A sum of squares for free fermions on a graph of six sites and ten bonds

The c are fermion operators, and n = c†c. There are N particles. Enclose the lowest eigenvalue E₀ of
  (a) H = n₆ − (c†₁c₂ − c†₁c₃ + c†₁c₄ + c†₂c₄ − c†₂c₅ − c†₃c₄ + c†₃c₅ + c†₃c₆ − c†₄c₅ + c†₅c₆ + h.c.); N = 4
  (b) H = 2n₄ − n₆ + (c†₁c₂ − 3c†₁c₃ − c†₁c₄ − c†₂c₄ − 3c†₂c₅ − c†₃c₄ + c†₃c₅ − 3c†₃c₆ − c†₄c₅ − 3c†₅c₆ + h.c.); N = 4

Bounds are rounded outwards (lower ones down, upper ones up). Unless stated otherwise, percentages come from the rounded numbers as printed.

(a) The aim is to write the energy as a constant plus squares A†A, whose means cannot be negative. H is unchanged by complex conjugation and the site permutation (1 2)(3 5). Average the ground state over the group that these generate, and write ≃ between operators that then have equal means. Then H ≃ n₆ − 2c†₁c₂ + 4c†₁c₃ − 4c†₁c₄ + 4c†₃c₄ − 2c†₃c₅ − 4c†₃c₆. Take
  A₁ = c†₁ + c†₂
    A₁†A₁ = 2 − n₁ − n₂ − (c†₁c₂ + h.c.) ≃ 2 − 2n₁ − 2c†₁c₂
  A₂ = c†₁ − c†₃ + c†₄
    A₂†A₂ = 3 − n₁ − n₃ − n₄ + (c†₁c₃ − c†₁c₄ + c†₃c₄ + h.c.) ≃ 3 − n₁ − n₃ − n₄ + 2c†₁c₃ − 2c†₁c₄ + 2c†₃c₄
  A₃ = c†₃ + c†₅ + c†₆
    A₃†A₃ = 3 − n₃ − n₅ − n₆ − (c†₃c₅ + c†₃c₆ + c†₅c₆ + h.c.) ≃ 3 − 2n₃ − n₆ − 2c†₃c₅ − 4c†₃c₆
  (Σn − 4) ≃ −4 + 2n₁ + 2n₃ + n₄ + n₆, whose mean is 0
Let W = A₁†A₁ + 2A₂†A₂ + A₃†A₃ + 2(Σn − 4), and compare it with the energy term by term:
operator | coefficient in W | in H
c†₁c₂ | −2 | −2
c†₁c₃ | 2·2 = 4 | 4
c†₁c₄ | 2·(−2) = −4 | −4
c†₃c₄ | 2·2 = 4 | 4
c†₃c₅ | −2 | −2
c†₃c₆ | −4 | −4
n₆ | −1 + 2 = 1 | 1
n₁ | −2 + 2·(−1) + 2·2 = 0 | 0
n₃ | 2·(−1) − 2 + 2·2 = 0 | 0
n₄ | 2·(−1) + 2 = 0 | 0
1 | 2 + 2·3 + 3 + 2·(−4) = 3 | 0
So H ≃ W − 3. As ⟨W⟩ ≥ 0, E₀ ≥ −3.

For an upper bound, fill the orthogonal orbitals (1, −1, 0, 0, 2, 1), (1, 1, 0, 0, 0, 0), (−1, 1, 2, 2, 0, 2) and (1, −1, −3, 4, −1, 0). Then γᵢⱼ = ⟨c†ᵢcⱼ⟩ is the sum of vᵢvⱼ/|v|² over the orbitals v, so γ₁₁ = γ₂₂ = 3/4, γ₃₃ = γ₅₅ = 17/28, γ₄₄ = 6/7, γ₆₆ = 3/7, γ₁₂ = 1/4, γ₁₃ = γ₂₅ = −1/4, γ₁₄ = γ₂₄ = 0, γ₃₄ = γ₄₅ = −1/7, γ₃₅ = 3/28, γ₃₆ = γ₅₆ = 2/7. This gives −2·(1/4) + 4·(−1/4) + 4·(−1/7) − 2·(3/28) − 4·(2/7) = −24/7 from the hopping and 3/7 from the site terms. So ⟨H⟩ = −3. The bounds meet, so E₀ = −3.

(b) Average as before. Then H ≃ 2n₄ − n₆ + 2c†₁c₂ − 12c†₁c₃ − 4c†₁c₄ − 4c†₃c₄ + 2c†₃c₅ − 12c†₃c₆. Take
  A₁ = c₁ + c₂ − 3c₃ − 3c₅ + 3c₆
    A₁†A₁ = n₁ + n₂ + 9n₃ + 9n₅ + 9n₆ + (c†₁c₂ − 3c†₁c₃ − 3c†₁c₅ + 3c†₁c₆ − 3c†₂c₃ − 3c†₂c₅ + 3c†₂c₆ + 9c†₃c₅ − 9c†₃c₆ − 9c†₅c₆ + h.c.) ≃ 2n₁ + 18n₃ + 9n₆ + 2c†₁c₂ − 12c†₁c₃ − 12c†₁c₅ + 12c†₁c₆ + 18c†₃c₅ − 36c†₃c₆
  A₂ = 7c†₁ − c†₂ + 6c†₃ + 3c†₄
    A₂†A₂ = 95 − 49n₁ − n₂ − 36n₃ − 9n₄ + (7c†₁c₂ − 42c†₁c₃ − 21c†₁c₄ + 6c†₂c₃ + 3c†₂c₄ − 18c†₃c₄ + h.c.) ≃ 95 − 50n₁ − 36n₃ − 9n₄ + 14c†₁c₂ − 84c†₁c₃ − 36c†₁c₄ + 12c†₁c₅ − 36c†₃c₄
  A₃ = c†₂ + 5c†₅ + 6c†₆
    A₃†A₃ = 62 − n₂ − 25n₅ − 36n₆ − (5c†₂c₅ + 6c†₂c₆ + 30c†₅c₆ + h.c.) ≃ 62 − n₁ − 25n₃ − 36n₆ − 10c†₁c₃ − 12c†₁c₆ − 60c†₃c₆
  (Σn − 4) ≃ −4 + 2n₁ + 2n₃ + n₄ + n₆, whose mean is 0
Let W = 5A₁†A₁ + 5A₂†A₂ + 6A₃†A₃ + 126(Σn − 4):
operator | in W | in 45H
c†₁c₂ | 5·2 + 5·14 = 80 | 90
c†₁c₃ | 5·(−12) + 5·(−84) + 6·(−10) = −540 | −540
c†₁c₄ | 5·(−36) = −180 | −180
c†₃c₄ | 5·(−36) = −180 | −180
c†₃c₅ | 5·18 = 90 | 90
c†₃c₆ | 5·(−36) + 6·(−60) = −540 | −540
n₄ | 5·(−9) + 126 = 81 | 90
n₆ | 5·9 + 6·(−36) + 126 = −45 | −45
n₁ | 5·2 + 5·(−50) + 6·(−1) + 126·2 = 6 | 0
c†₁c₅ | 5·(−12) + 5·12 = 0 | 0
c†₁c₆ | 5·12 + 6·(−12) = −12 | 0
n₃ | 5·18 + 5·(−36) + 6·(−25) + 126·2 = 12 | 0
1 | 5·95 + 6·62 + 126·(−4) = 343 | 0
So 45H ≃ W − 343 − 6n₁ − 12n₃ + 9n₄ + 10c†₁c₂ + 12c†₁c₆. As ⟨W⟩ ≥ 0 and products of n's have means in [0, 1] and the other terms in [−½, ½], E₀ ≥ (−343 − 6 − 12 − 5 − 6)/45 = −124/15 ≥ −8.2667.

For an upper bound, take the state (unnormalized; a ket lists its sites' occupations, and its own creation operators stand in the order of those sites):
  6|111010⟩ + 7|111001⟩ − 7|110011⟩ − 3|101110⟩ − 3|101101⟩ − 5|101011⟩ − 3|100111⟩ + 3|011110⟩ + 3|011101⟩ + 5|011011⟩ + 3|010111⟩ on sites 1, 2, 3, 4, 5 and 6, with ⟨c†₁c₂⟩ = −26/119, ⟨c†₁c₃⟩ = ⟨c†₂c₅⟩ = 5/34, ⟨c†₁c₄⟩ = ⟨c†₂c₄⟩ = ⟨c†₃c₆⟩ = ⟨c†₅c₆⟩ = 30/119, ⟨c†₃c₄⟩ = ⟨c†₄c₅⟩ = 15/119, ⟨c†₃c₅⟩ = −67/238, ⟨n₄⟩ = 27/119, ⟨n₆⟩ = 92/119
This gives 2·(−26/119) − 12·(5/34) − 16·(30/119) − 4·(15/119) + 2·(−67/238) = −869/119 from the hopping and 2·(27/119) − 92/119 = −38/119 from the site terms. So ⟨H⟩ = −907/119 ≤ −7.6218.

Hence −8.2667 ≤ E₀ ≤ −7.6218, a gap of 8.8% of the energy that the trial state gains by hopping (7.303). Numerically (uncertified) E₀ ≈ −7.6360, so the lower bound has 98% of the slack. Of the unrounded lower bound's slack in the ground state, in shares rounded to add up, the squares in turn hold 28%, 16%, 6%, and the leftover terms 50%.